Ground-state phase diagram of the Ising model on the NbO net

The infinite NbO net consists of the integer points (x, y, z) with one or two odd coordinates, with metric R² = x² + y² + z². Each site has a spin σ = ±1, and H = Σ J σᵢσⱼ + Σ Y σᵢσⱼσₖσₗ, counting each pair once, with couplings labelled by symmetry class. Y acts on every image of the 4-site cluster (1,0,0), (0,1,0), (1,1,0), (2,1,0) (4 per site).

class | R² | example | pairs per site
1 | 1 | (1,0,0) to (1,1,0) | 2
2 | 2 | (1,0,0) to (0,1,0) | 4

Bound the ground-state energy per site, E₀, for all real J₁, J₂ and Y.

With spatial averages C = ⟨σᵢσⱼ⟩ and U = ⟨σᵢσⱼσₖσₗ⟩, the energy per site is E = 2J₁C₁ + 4J₂C₂ + 4YU. An inequality that holds in every state of a small cluster can be averaged over all the cluster's symmetry images. That makes it a linear constraint on these moments in any configuration, periodic or not. Below, a, b, c, … are the values on a cluster's sites, in order, and brackets give the classes of their pairs.

On the right triangle a (1,0,0), b (0,1,0), c (1,1,0) [ac, bc in class 1; ab in 2], ⟨(a+b−c)²⟩ = 3 − 4C₁ + 2C₂ ≥ 1, as the sum is odd, so L₁ = 1 − 2C₁ + C₂ ≥ 0.
On the equilateral triangle a (1,0,0), b (0,1,0), c (0,0,1) [all pairs in class 2], (a+b+c)² ≥ 1 gives L₂ = 1 + 3C₂ ≥ 0.
On the sites of L₁, (a+b+c)² ≥ 1 gives L₃ = 1 + 2C₁ + C₂ ≥ 0.
On a (1,0,0), b (0,1,0), c (1,1,0), d (2,1,0), add these lines, whose means follow the arrows:
  −(bc + cd) → −2C₁
  −(ab + ad) → −2C₂
  2abcd → 2U
Over 2⁴ states the least sum is −2, so L₄ = 1 − C₁ − C₂ + U ≥ 0.
On the sites of L₄, add:
  bc + cd → 2C₁
  −(ab + ad) → −2C₂
  −2abcd → −2U
Over 2⁴ states the least sum is −2, so L₅ = 1 + C₁ − C₂ − U ≥ 0.
On the centred square a (1,0,0), b (0,1,0), c (1,1,0), d (2,1,0), e (1,2,0), add:
  ab + ad + be + de → 4C₂
  −2(abcd + abce + acde + bcde) → −8U
Over 2⁵ states the least sum is −4, so L₆ = 1 + C₂ − 2U ≥ 0.
On the sites of L₆, add:
  ab + ad + be + de → 4C₂
  2(abcd + abce + acde + bcde) → 8U
Over 2⁵ states the least sum is −4, so L₇ = 1 + C₂ + 2U ≥ 0.

These enclose a polytope with 8 vertices. As E is linear, its least value at a vertex bounds E₀ from below.

vertex | k with Lₖ = 0 | C₁ | C₂ | U | E
I | 1, 4, 5, 6 | 1 | 1 | 1 | 2J₁ + 4J₂ + 4Y
II | 2, 3, 7 | −1/3 | −1/3 | −1/3 | (−2J₁ − 4J₂ − 4Y)/3
III | 1, 2, 6 | 1/3 | −1/3 | 1/3 | (2J₁ − 4J₂ + 4Y)/3
IV | 2, 3, 6 | −1/3 | −1/3 | 1/3 | (4Y − 2J₁ − 4J₂)/3
V | 3, 4, 5, 7 | −1 | 1 | −1 | 4J₂ − 2J₁ − 4Y
VI | 1, 2, 7 | 1/3 | −1/3 | −1/3 | (2J₁ − 4J₂ − 4Y)/3
VII | 1, 4, 7 | 1/2 | 0 | −1/2 | J₁ − 2Y
VIII | 3, 5, 6 | −1/2 | 0 | 1/2 | 2Y − J₁

Periodic structures realize these:
I: σ = +1 everywhere.
II: σ = −1 only where x + z ≡ 0 mod 2 (3-site cell).
III: σ = −1 only where x ≡ 0 mod 2 (6-site cell).
IV: σ = −1 only at (1,0,0), (0,1,0), (0,1,1), with periods (1,1,1), (1,−1,1), (2,0,−2) (6-site cell).
V: σ = −1 only where x + y + z ≡ 0 mod 2 (6-site cell).
VI: σ = −1 only at (0,1,0), (0,0,1), (0,1,1), (0,1,2), (1,1,2), (0,1,3), with periods (2,2,0), (2,0,2), (0,2,2) (12-site cell).
VII: σ = −1 only at (1,0,0), (0,1,0), (1,1,0), (1,2,0), (1,3,0), (0,0,1), (1,0,1), (2,0,1), (3,0,1), (0,1,1), (0,1,2), (0,1,3), with periods (2,2,2), (2,−2,2), (−2,2,2) (24-site cell).
VIII: σ = −1 only at (1,0,0), (0,1,0), (3,1,0), (1,2,0), (0,0,1), (2,0,1), (2,1,1), (1,2,1), (0,3,1), (0,1,2), (1,1,2), (1,0,3), with periods (2,2,2), (2,−2,2), (−2,2,2) (24-site cell).

As all 8 are realized, the bound is always exact. A realized vertex is a ground state wherever no adjacent vertex (in brackets) is lower, for example:
II: Y ≥ 0 (IV), 4J₂ ≥ J₁ + 2Y (V), J₁ ≥ 0 (VI).
III: J₁ + 4J₂ + 2Y ≥ 0 (I), J₁ ≤ 0 (IV), Y ≤ 0 (VI).
IV: Y ≤ 0 (II), J₁ ≥ 0 (III), 4J₂ + 2Y ≥ J₁ (VIII).
V: J₁ + 2Y ≥ 0 (I), J₁ + 2Y ≥ 4J₂ (II), 3J₁ + 2Y ≥ 4J₂ (VII), J₁ + 6Y ≥ 4J₂ (VIII).
VI: J₁ ≤ 0 (II), Y ≥ 0 (III), J₁ + 4J₂ ≥ 2Y (VII).
VII: J₁ + 4J₂ + 6Y ≥ 0 (I), 4J₂ ≥ 3J₁ + 2Y (V), 2Y ≥ J₁ + 4J₂ (VI).
VIII: 3J₁ + 4J₂ + 2Y ≥ 0 (I), J₁ ≥ 4J₂ + 2Y (IV), 4J₂ ≥ J₁ + 6Y (V).

The last table starts from the box in which each moment has its own range, and admits the Lₖ by cluster size. It counts the region's vertices and those that a structure realizes. The searches whose results were kept took 1 s.

inequalities | vertices | realized | relative volume
none | 8 | 2 | 6.48
up to 3 sites | 8 | 2 | 2.88
up to 4 sites | 6 | 2 | 1.44
up to 5 sites | 8 | 8 | 1.00